Density-matrix bounds for HMgS as the Mg–S bond stretches, (7e, 7o)

The model geometry is linear, with these bond lengths in Å: Mg–S 2.33; Mg–H 1.69. From there Mg–S is set to r = 2, 2.33, 2.8, 3.4, 4, 4.7 and 5.8 Å, the pieces moving rigidly. At each point H is the Coulomb Hamiltonian of 7 electrons in the 7 natural orbitals of a ²B₂ CASSCF/def2-SVP solution, with 11 inner orbitals (7 a₁, 2 b₁, 2 b₂) kept full. This finite model is defined by its integrals in double precision, and its lower bounds say nothing about the continuum.

Orbitals at 2.33 Å (C2v labels; main atomic weights; outer means beyond the valence shells):
1 (a₁): σ on S; S 3s 79%, S 3p 12%
2 (b₁): S 3pπ
3 (a₁): σ on S; S 3p 76%, S 3s 18%
4 (b₂): S 3pπ
5 (a₁): outer σ
6 (b₁), 7 (b₂): outer S dπ

E(r) is H's lowest doublet eigenvalue, in millihartree (mEh) from −597.526 hartree. The correlation energy will mean its depth below Φ, the high-spin determinant of these orbitals with most weight in that state. How do the lower bounds hold up along this path, and what do they prove about its shape?

Energy bounds are rounded outwards (lower ones down, upper ones up). The gaps and percentages that follow come from the printed numbers.

⟨H⟩ is linear in the one- and two-electron density matrices (the moments), so its minimum under conditions that every state obeys is a lower bound, here certified in interval arithmetic. The minimizing moments are called the optimum. With annihilators a, occupations n = a†a and their total N, ⟨B†B⟩ ≥ 0 for any linear combination B of monomials aa (D), a†a† (Q) or a†a (G). For aaa (T1) or a†aa (T2), the three-electron terms cancel in ⟨B†B + BB†⟩ ≥ 0. With S_z = S = 1/2, the sum rules are ⟨X(N↑ − 4)⟩ = ⟨X(N↓ − 3)⟩ = ⟨XS₊⟩ = 0 for X = 1 or a†a.

Full CI gives the trial state Ψ (²B₂), which is numerically exact, so the gaps below are the lower bounds' own slack.
r | natural occupations | weight of Φ | correlation energy | E ≤
2 Å | 1.99 1.99 1.97 1.00 0.02 0.02 0.01 | 0.97 | 45.0 | −13.462
2.33 Å | 1.99 1.99 1.97 1.00 0.02 0.02 0.01 | 0.97 | 44.6 | −44.912
2.8 Å | 1.99 1.99 1.97 1.00 0.02 0.01 0.01 | 0.97 | 44.2 | −19.306
3.4 Å | 1.99 1.99 1.85 1.00 0.15 0.01 0.01 | 0.90 | 53.9 | 27.355
4 Å | 1.99 1.99 1.56 1.00 0.44 0.01 0.01 | 0.71 | 84.6 | 51.065
4.7 Å | 1.99 1.99 1.26 1.00 0.74 0.01 0.01 | 0.52 | 125 | 59.680
5.8 Å | 1.99 1.99 1.07 1.00 0.93 0.01 0.01 | 0.41 | 166 | 62.119
At 4.7 Å and 5.8 Å, Φ is a poor reference. It may lie well above the Hartree–Fock determinant, which would make the relative gaps there look smaller.

Lower bounds, with each gap as a share of the correlation energy:
r | DQ | DQG | DQG+T1 | DQG+T1+T2
2 Å | −200.0 (415%) | −21.77 (18%) | −16.61 (7.0%) | −13.585 (0.27%)
2.33 Å | −228.0 (411%) | −53.06 (18%) | −48.13 (7.2%) | −45.033 (0.27%)
2.8 Å | −195.2 (398%) | −28.20 (20%) | −22.76 (7.8%) | −19.428 (0.28%)
3.4 Å | −112.9 (260%) | 11.23 (30%) | 20.68 (12%) | 27.141 (0.40%)
4 Å | −90.9 (168%) | 32.26 (22%) | 42.53 (10%) | 50.777 (0.34%)
4.7 Å | −86.8 (117%) | 40.27 (16%) | 50.08 (7.7%) | 59.381 (0.24%)
5.8 Å | −84.6 (88%) | 42.45 (12%) | 51.84 (6.2%) | 61.826 (0.18%)
mean seconds | 0.1 | 0.2 | 0.5 | 3.3

Next is the DQG optimum, uncertified. An eigenvalue is the least value of a condition's mean square over B with coefficients of norm 1 (– if above −10⁻⁵). At every point another doublet is so close that the optimum may resemble a mixture of states.
r | DQG gap | largest difference from Ψ's occupations | T1 eigenvalue | T2 eigenvalue | gap closed by T1
2 Å | 8.308 | 0.20 | −0.0058 | −0.0098 | 62%
2.33 Å | 8.148 | 0.22 | −0.0052 | −0.0095 | 61%
2.8 Å | 8.894 | 0.25 | −0.0059 | −0.012 | 61%
3.4 Å | 16.125 | 0.23 | −0.012 | −0.018 | 59%
4 Å | 18.805 | 0.26 | −0.016 | −0.019 | 55%
4.7 Å | 19.41 | 0.29 | −0.016 | −0.017 | 51%
5.8 Å | 19.669 | 0.33 | −0.016 | −0.016 | 48%

At 2.33 Å, Ψ has the leading weights |2221000⟩ 0.973, |2111110⟩ 0.0050, |2201200⟩ 0.0039 (digits are occupations of that point's natural orbitals, in order). The DQG optimum violates T2, for example on orbitals 2, 4 [S 3pπ] and 6 [outer S dπ]. For B = a†₄↓a₆↑a₂↑ (braces are anticommutators), {B†, B} = n₂↑(1−n₄↓)n₆↑ + (1−n₂↑)n₄↓(1−n₆↑) = n₄↓ − n₂↑n₄↓ + n₂↑n₆↑ − n₄↓n₆↑ has the mean 0.002 in Ψ, but −0.003 in that optimum. Alone, this inequality gives E ≥ −53.01, closing 0.6% of the gap.

That optimum also violates T1, for example on orbitals 2 [S 3pπ] and 6 [outer S dπ]. For B = a₆↑a₂↓a₂↑, {B†, B} = n₂↑n₂↓n₆↑ + (1−n₂↑)(1−n₂↓)(1−n₆↑) = 1 − n₂↑ − n₂↓ − n₆↑ + n₂↑n₂↓ + n₂↑n₆↑ + n₂↓n₆↑ has the mean 0.0025 in Ψ, but −0.0018 in that optimum. Alone, this inequality gives E ≥ −53.03, closing 0.4% of the gap.

At 5.8 Å, where the DQG gap is largest in mEh, Ψ has the leading weights |2221000⟩ 0.406, |2201200⟩ 0.334, |2211100⟩ 0.243. The DQG optimum violates T2, for example on orbitals 1 [S 3pπ] and 6, 7 [outer S dπ]. For B = a†₇↑a₆↑a₁↑, {B†, B} = n₁↑n₆↑(1−n₇↑) + (1−n₁↑)(1−n₆↑)n₇↑ = n₇↑ + n₁↑n₆↑ − n₁↑n₇↑ − n₆↑n₇↑ has the mean 0.001 in Ψ, but −0.007 in that optimum. Alone, this inequality gives E ≥ 43.28, closing 4.2% of the gap.

That optimum also violates T1, for example on orbitals 1 [S 3pπ], 3 [σ(Mg–S)], 4 [S 3pπ] and 5 [σ*(Mg–S)]. Take B₁ = a₅↓a₄↓a₁↓ and B₂ = a₄↓a₃↓a₁↓.
rounded mean of | Ψ | DQG
{B₁†, B₁} = n₁↓n₄↓n₅↓ + (1−n₁↓)(1−n₄↓)(1−n₅↓) = 1 − n₁↓ − n₄↓ − n₅↓ + n₁↓n₄↓ + n₁↓n₅↓ + n₄↓n₅↓ | 0.003 | 0.001
{B₂†, B₂} = n₁↓n₃↓n₄↓ + (1−n₁↓)(1−n₃↓)(1−n₄↓) | 0.003 | 0.000
{B₁†, B₂} = −[n₁↓n₄↓ − (1−n₁↓)(1−n₄↓)]a†₅↓a₃↓ = (1 − n₁↓ − n₄↓)a†₅↓a₃↓ | 0.001 | −0.007
In the last column B₂ has a mean square of about zero, which by Cauchy–Schwarz leaves no room for such a cross term. For B = B₁ + B₂, ⟨B†B + BB†⟩ = 0.001 + 0.000 − 2×0.007 = −0.013, against 0.008 in Ψ. Alone, this 2×2 block gives E ≥ 42.68, closing 1.2% of the gap.

One point's lower bound and another's upper bound enclose E(5.8 Å) − E(2.33 Å), which the trial energies put at 107.031.
conditions | at least | at most | width over that
DQG | 42.45 − (−44.912) = 87.362 | 62.119 − (−53.06) = 115.179 | 26%
DQG+T1 | 51.84 − (−44.912) = 96.752 | 62.119 − (−48.13) = 110.249 | 13%
DQG+T1+T2 | 61.826 − (−44.912) = 106.738 | 62.119 − (−45.033) = 107.152 | 0.39%
DQG proves that 2.33 Å is the lowest of these points in this orbital space, whereas DQ cannot rule out 2 Å, 2.8 Å, 3.4 Å, 4 Å, 4.7 Å or 5.8 Å.